The equation of state of the ionic Hubbard model on the tetramerized chain

Spin-½ electrons move on an infinite one-dimensional lattice with sites A, B, C and D in each cell. Each cell's bonds, with the far end's cell offset in brackets, are of four types:
  α (in tetramers): A–B, with t = 1
  β (in tetramers): B–C, with t = 1
  γ (in tetramers): C–D, with t = 1
  δ (between tetramers): D–A(1), with t = 0.5
Each site has two bonds.

  H = −Σ_bonds t T_ij + Σ_sites [U d_i + ε n_i],

with T_ij = Σ_σ (c†_iσ c_jσ + h.c.), n_i = n_i↑ + n_i↓ and d_i = n_i↑ n_i↓. Here U = 3; ε = −0.5 on A and C; ε = 0.5 on B and D. Let e(n) be the ground-state energy per site at n electrons per site. What do bounds on it prove about the chemical potential, the charge gap at n = 3/4 and phase separation?

Bounds are rounded outwards (lower ones down, upper ones up), and the lines' intercepts down. Percentages come from the printed numbers.

Lower bounds come from Anderson's argument. In a symmetry-averaged state equivalent terms have equal means, so one cell of H − μ Σ n_i has the same mean as any cluster operator h with the same total coefficient for each type of term. That mean is at least the lowest level of h over all particle numbers, or the sum of these if several clusters share h. The coefficients are optimized on the sites A0 B0 C0 D0 (I) and B0 C0 D0 A1 (II), and then on A0 B0 C0 D0 A1 B1 C1, there with T_ij and S_i·S_j allowed on further pairs (S_i the spin at i), in 2 s a point. Sites are named by position, so B1 is site B of cell 1. Upper bounds are from matrix-product states of bond dimension up to 56. The gap between the two is given relative to the energy that the upper bound gains over uncorrelated sites, filled at random so as to minimize just the on-site terms.

At n = 3/4, with sites numbered from 1 as listed, the coefficients on four sites, at μ = 0.09, round to
  h on I = −T_12 − 0.82 T_23 − 0.37 T_34 + 2.12 d_1 + 3.11 d_2 + 1.77 d_3 + 0.03 d_4 − 0.39 n_1 + 0.32 n_2 − 0.37 n_3 + 0.18 n_4.
  h on II = −0.18 T_12 − 0.63 T_23 − 0.5 T_34 + 0.88 d_4 − 0.11 d_1 + 1.23 d_2 + 2.97 d_3 − 0.2 n_4 + 0.09 n_1 − 0.22 n_2 + 0.23 n_3.
With 0, 1, 2, … electrons the lowest levels are about 0.00, −1.39, −2.31, −2.369, −2.29, −1.70, −0.36, 2.41, 6.51 on I; 0.00, −0.84, −1.341, −1.346, −1.353, −1.11, −0.42, 1.32, 4.77 on II. The proved minima give e ≥ [−2.3687 − 1.3532 + 0.09 × 3]/4 ≥ −0.8630. A separate certificate, not shown, has less rounded coefficients, and its own minima over all particle numbers give −0.8613.

The table's other lower bounds, including all those on 7 sites, come from separate certificates that are not shown. Unless stated otherwise, what follows uses the better lower bound in each row. Each certificate holds at every density, as a line of slope μ below e(n).
n | lower bound, 4 sites | lower bound, 7 sites | upper bound | uncorrelated sites | gap | the better bound's line
1/8 | −0.2313 | −0.2313 | −0.2273 | −0.0625 | 2.4% | −0.0001 − 1.85n
1/4 | −0.4625 | −0.4443 | −0.4375 | −0.1250 | 2.2% | −0.0286 − 1.663n
1/2 | −0.8005 | −0.7487 | −0.7408 | −0.2500 | 1.6% | −0.2697 − 0.958n
3/4 | −0.8613 | −0.8120 | −0.7918 | −0.1250 | 3.0% | −0.947 + 0.18n
1 | −0.7090 | −0.6434 | −0.6367 | 0 | 1.1% | −2.1184 + 1.475n
5/4 | −0.1298 | −0.0628 | −0.0418 | 0.6250 | 3.1% | −3.5191 + 2.765n
3/2 | 0.6992 | 0.7506 | 0.7592 | 1.2500 | 1.8% | −4.9734 + 3.816n
13/8 | 1.2359 | 1.2600 | 1.2717 | 1.6875 | 2.8% | −5.5975 + 4.22n
7/4 | 1.7875 | 1.8056 | 1.8125 | 2.1250 | 2.2% | −6.3407 + 4.655n
Exactly, e(0) = 0 and e(2) = 3.

Since e is convex, its slopes on either side of n lie between those of any chords to a lower and a higher density. The best chords give:
  n = 1/8: μ ≥ (−0.2313 − 0)/0.125 ≥ −1.86 and μ ≤ (−0.4375 + 0.2313)/0.125 ≤ −1.64
  n = 1/4: μ ≥ (−0.4443 + 0.2273)/0.125 ≥ −1.74 and μ ≤ (−0.7408 + 0.4443)/0.25 ≤ −1.18
  n = 1/2: μ ≥ (−0.7487 + 0.4375)/0.25 ≥ −1.25 and μ ≤ (−0.7918 + 0.7487)/0.25 ≤ −0.17
  n = 3/4: μ ≥ (−0.8120 + 0.7408)/0.25 ≥ −0.29 and μ ≤ (−0.6367 + 0.8120)/0.25 ≤ 0.71
  n = 1: μ ≥ (−0.6434 + 0.7918)/0.25 ≥ 0.59 and μ ≤ (−0.0418 + 0.6434)/0.25 ≤ 2.41
  n = 5/4: μ ≥ (−0.0628 + 0.6367)/0.25 ≥ 2.29 and μ ≤ (0.7592 + 0.0628)/0.25 ≤ 3.29
  n = 3/2: μ ≥ (0.7506 + 0.0418)/0.25 ≥ 3.16 and μ ≤ (1.2717 − 0.7506)/0.125 ≤ 4.17
  n = 13/8: μ ≥ (1.2600 − 0.7592)/0.125 ≥ 4.00 and μ ≤ (1.8125 − 1.2600)/0.125 ≤ 4.42
  n = 7/4: μ ≥ (1.8056 − 1.2717)/0.125 ≥ 4.27 and μ ≤ (3 − 1.8056)/0.25 ≤ 4.78
The charge gap at n = 3/4, the jump of the slope, is at most 0.71 + 0.29 = 1. Chords cannot show that it is positive.

If two densities coexist, e is linear between them. That rules out these pairs, and any that enclose them:
  0 and 1/4: mixed with weights 1/2 and 1/2, they have energy at least −0.2222, but e(1/8) ≤ −0.2273;
  1/8 and 1/2: mixed with weights 2/3 and 1/3, they have energy at least −0.4038, but e(1/4) ≤ −0.4375;
  1/4 and 3/4: mixed with weights 1/2 and 1/2, they have energy at least −0.6282, but e(1/2) ≤ −0.7408;
  1/2 and 1: mixed with weights 1/2 and 1/2, they have energy at least −0.6961, but e(3/4) ≤ −0.7918;
  3/4 and 5/4: mixed with weights 1/2 and 1/2, they have energy at least −0.4374, but e(1) ≤ −0.6367;
  1 and 3/2: mixed with weights 1/2 and 1/2, they have energy at least 0.0536, but e(5/4) ≤ −0.0418;
  5/4 and 13/8: mixed with weights 1/3 and 2/3, they have energy at least 0.8190, but e(3/2) ≤ 0.7592;
  3/2 and 7/4: mixed with weights 1/2 and 1/2, they have energy at least 1.2781, but e(13/8) ≤ 1.2717;
  13/8 and 2: mixed with weights 2/3 and 1/3, they have energy at least 1.8400, but e(7/4) ≤ 1.8125.

At a given μ the density minimizes e − μn. A line a + sn and a trial value Φ of e − μn then require a + (s − μ)n ≤ Φ.
  At μ = −0.5 the state with n = 1/2 reaches −0.4908, so n ≥ (−0.4908 + 0.2697)/(−0.958 + 0.5) ≥ 0.48 and n ≤ (−0.4908 + 0.9470)/(0.18 + 0.5) ≤ 0.68.
  At μ = 1 the state with n = 1 reaches −1.6367, so n ≥ (−1.6367 + 0.9470)/(0.18 − 1) ≥ 0.84 and n ≤ (−1.6367 + 2.1184)/(1.475 − 1) ≤ 1.02.
  At μ = 2 the state with n = 1 reaches −2.6367, so n ≥ (−2.6367 + 2.1184)/(1.475 − 2) ≥ 0.98 and n ≤ (−2.6367 + 3.5191)/(2.765 − 2) ≤ 1.16.
  At μ = 3.5 the state with n = 3/2 reaches −4.4908, so n ≥ (−4.4908 + 3.5191)/(2.765 − 3.5) ≥ 1.32 and n ≤ (−4.4908 + 4.9734)/(3.816 − 3.5) ≤ 1.53.